Cutting a 12-site piece of the triangular lattice into fragments: lower bounds in the extended Hubbard model

The sites, with one orbital each, lie on a triangular grid:

   1   2   3
 4   5   6   7
   8       9  10  11
                12

The 20 nearest-neighbour bonds are 1–2–3, 4–5–6–7, 9–10–11–12, 1–4, 1–5, 2–5, 2–6, 3–6, 3–7, 4–8, 5–8, 6–9, 7–9, 7–10 and 10–12. The Hamiltonian is H = −t Σ hᵢⱼ + U Σ nᵢ↑nᵢ↓ + V Σ (nᵢ − 1)(nⱼ − 1), where hᵢⱼ = Σσ (c†ᵢσ cⱼσ + h.c.) hops along a bond. Here t = 1, U = 8 and V = 1.5 on the bonds, so energies are in units of t.

We bound E₀, the lowest energy of this finite lattice model with 10 electrons, using interacting pieces of at most six sites.

Bounds are rounded outwards (lower ones down, upper ones up, after a tiny safety margin that can shift even round values). Gaps and percentages come from the printed numbers.

From above, the best determinant found, which breaks spin symmetry with |n↑ − n↓| up to 0.88, gives −8.341 and a Lanczos vector of spin 0 over 627,264 determinants gives E₀ ≤ −10.549, with a hopping energy of −14.1. For a lower bound, put xᵢ = nᵢ − 1 and qᵢ = xᵢ²/2. Since Σxᵢ = −2, the on-site terms equal 8Σqᵢ − 8, and any multiple μ(Σxᵢ + 2) can be subtracted. If H is cut into pieces, E₀ is at least the sum of their lowest eigenvalues, each taken over all electron numbers N and spins S (Anderson's bound).

Start with the bonds. Each term is shared equally among those of the 20 pieces that contain it. Here μ = −5.4, which leaves a constant of 2.8. Like pieces share a row.

piece | how many | N, S | energy ≥
−h₁₂ + (8/3)q₁ + 2q₂ + 1.8x₁ + 1.35x₂ + 1.5x₁x₂ | 5 | 2, 0 | −1.660
−h₁₄ + (8/3)(q₁ + q₄) + 1.8(x₁ + x₄) + 1.5x₁x₄ | 1 | 2, 0 | −1.501
−h₁₅ + (8/3)q₁ + 1.6q₅ + 1.8x₁ + 1.08x₅ + 1.5x₁x₅ | 4 | 2, 0 | −1.801
−h₂₅ + 2q₂ + 1.6q₅ + 1.35x₂ + 1.08x₅ + 1.5x₂x₅ | 3 | 2, 0 | −1.872
−h₄₈ + (8/3)q₄ + 4q₈ + 1.8x₄ + 2.7x₈ + 1.5x₄x₈ | 1 | 1, 1/2 | −1.591
−h₅₆ + 1.6(q₅ + q₆) + 1.08(x₅ + x₆) + 1.5x₅x₆ | 1 | 2, 0 | −1.951
−h₅₈ + 1.6q₅ + 4q₈ + 1.08x₅ + 2.7x₈ + 1.5x₅x₈ | 1 | 2, 0 | −1.788
−h₇,₁₀ + 2(q₇ + q₁₀) + 1.35(x₇ + x₁₀) + 1.5x₇x₁₀ | 1 | 2, 0 | −1.766
−h₁₀,₁₁ + 2q₁₀ + 4q₁₁ + 1.35x₁₀ + 2.7x₁₁ + 1.5x₁₀x₁₁ | 2 | 2, 0 | −1.596
−h₁₁,₁₂ + 4(q₁₁ + q₁₂) + 2.7(x₁₁ + x₁₂) + 1.5x₁₁x₁₂ | 1 | 1, 1/2 | −1.701

So E₀ ≥ 2.8 − 5×1.660 − 1.501 − 4×1.801 − 3×1.872 − 1.591 − 1.951 − 1.788 − 1.766 − 2×1.596 − 1.701 = −31.810. The pieces' ground states disagree: ⟨q₁⟩ is 0.180 in {1, 4} but 0.234 in {1, 5} (the symmetry-averaged trial state has 0.097). Moving a little of a term to the piece where it contributes the higher energy raises the sum.

The next table tunes the shares, then adds a free-electron piece that spans the whole graph (its minimum is −Σ|one-electron levels|), and then lets overlapping pieces trade terms Sᵢ·Sⱼ, xᵢxⱼ and longer hops that cancel in the sum. Each entry has its own tuned μ. A piece that lies inside a larger one is dropped.

pieces | how many | sites in each | equal | tuned | free piece | trades | gap/hopping energy | seconds
bonds | 20 | 2 | −31.73 | −30.79 | −16.99 | −16.99 | 46% | 1.5
stars (a site and its neighbours) | 5 | 5–6 | −13.11 | −11.77 | −11.77 | −11.63 | 7.7% | 10
connected triples | 35 | 3 | −22.12 | −17.13 | −15.12 | −14.69 | 29% | 10
triangles | 9 | 3 | −18.37 | −17.87 | −15.32 | −15.31 | 34% | 1.4
connected sets of four | 60 | 4 | −20.08 | −13.08 | −13.08 | −12.89 | 17% | 120
fused triangles (joined in pairs where they share a bond) | 8 | 3–4 | −14.56 | −13.24 | −13.20 | −13.08 | 18% | 2.6

For the stars, the three steps remove 52%, 0% and 5% of the equal shares' gap.

Here is a whole certificate on the stars, with the shares from the column “tuned” rounded. Here μ = −2.25, which leaves a constant of −3.5. A piece's slack is its mean in the trial state less its bound.

piece | copies | N, S | energy ≥ | slack
−0.3h₁₂ − 0.2(h₁₅ + h₃₆) − 0.35h₂₃ − 0.25(h₂₅ + h₂₆ + h₅₆) + 1.45q₁ + 3.95q₂ + 1.4q₃ + 0.5q₅ + 0.75q₆ + 0.4(x₁ + x₃) + 1.1x₂ + 0.1(x₅ + x₆) + 0.95x₁x₂ − 0.1x₁x₅ + 0.9x₂x₃ + 0.7x₂x₅ + 0.8x₂x₆ − 0.15x₅x₆ | 1 | 4, 0 | −0.744 | 0.191
−0.7h₁₂ − (h₁₄ + h₄₅ + h₄₈ + h₅₈) − 0.8h₁₅ − 0.55h₂₅ − 0.25h₂₆ − 0.35h₅₆ + 6.55q₁ + 1.9q₂ + 8(q₄ + q₈) + 7.35q₅ + 0.2q₆ + 1.85x₁ + 0.5x₂ + 2.25(x₄ + x₈) + 1.9x₅ + 0.2x₆ + 0.55x₁x₂ + 1.5(x₁x₄ + x₄x₅ + x₄x₈ + x₅x₈) + 1.6x₁x₅ + x₂x₅ − 0.6x₂x₆ + 0.7x₅x₆ | 1 | 4, 0 | −2.548 | 0.190
−0.65h₂₃ − 0.2h₂₅ − 0.5h₂₆ − 0.6(h₃₆ + h₃₇) − 0.4h₅₆ − 0.45h₆₇ − 0.3(h₆₉ + h₇₉) + 2.15q₂ + 5.9q₃ + 0.15q₅ + 6.1q₆ + 2q₇ + 1.05q₉ + 0.65x₂ + 1.8x₃ + 0.25x₅ + 1.9x₆ + 0.9x₇ + 0.55x₉ + 0.6x₂x₃ − 0.2x₂x₅ + 1.3x₂x₆ + 1.9x₃x₆ + 0.9x₃x₇ + 0.95x₅x₆ + 1.15x₆x₇ + 1.1x₆x₉ − 0.15x₇x₉ | 1 | 6, 0 | −1.833 | 0.460
−0.2h₃₆ − 0.4h₃₇ − 0.55h₆₇ − 0.7h₆₉ − 0.75(h₇₉ + h₇,₁₀) − 0.65h₉,₁₀ + 0.7q₃ + 0.95q₆ + 5.8q₇ + 6.6q₉ + 1.85q₁₀ + 0.05(x₃ + x₆) + 1.15x₇ + 1.45x₉ + 0.5x₁₀ − 0.4x₃x₆ + 0.6x₃x₇ + 0.35x₆x₇ + 0.4x₆x₉ + 1.65x₇x₉ + 0.8x₇x₁₀ + 0.9x₉x₁₀ | 1 | 5, 1/2 | −1.612 | 0.338
0.05h₇₉ − 0.25h₇,₁₀ − 0.35h₉,₁₀ − (h₁₀,₁₁ + h₁₀,₁₂ + h₁₁,₁₂) + 0.2q₇ + 0.35q₉ + 6.15q₁₀ + 8(q₁₁ + q₁₂) + 0.2x₇ + 0.25x₉ + 1.75x₁₀ + 2.25(x₁₁ + x₁₂) + 0.7x₇x₁₀ + 0.6x₉x₁₀ + 1.5(x₁₀x₁₁ + x₁₀x₁₂ + x₁₁x₁₂) | 1 | 5, 1/2 | −1.588 | 0.096

So E₀ ≥ −3.5 − 0.744 − 2.548 − 1.833 − 1.612 − 1.588 = −11.825. The slacks add up to 1.275, which is this certificate's gap up to rounding, and 36% of that lies in the piece on {2, 3, 5, 6, 7, 9}. The best entry in the table of all the cuts gives −11.63 ≤ E₀ ≤ −10.549.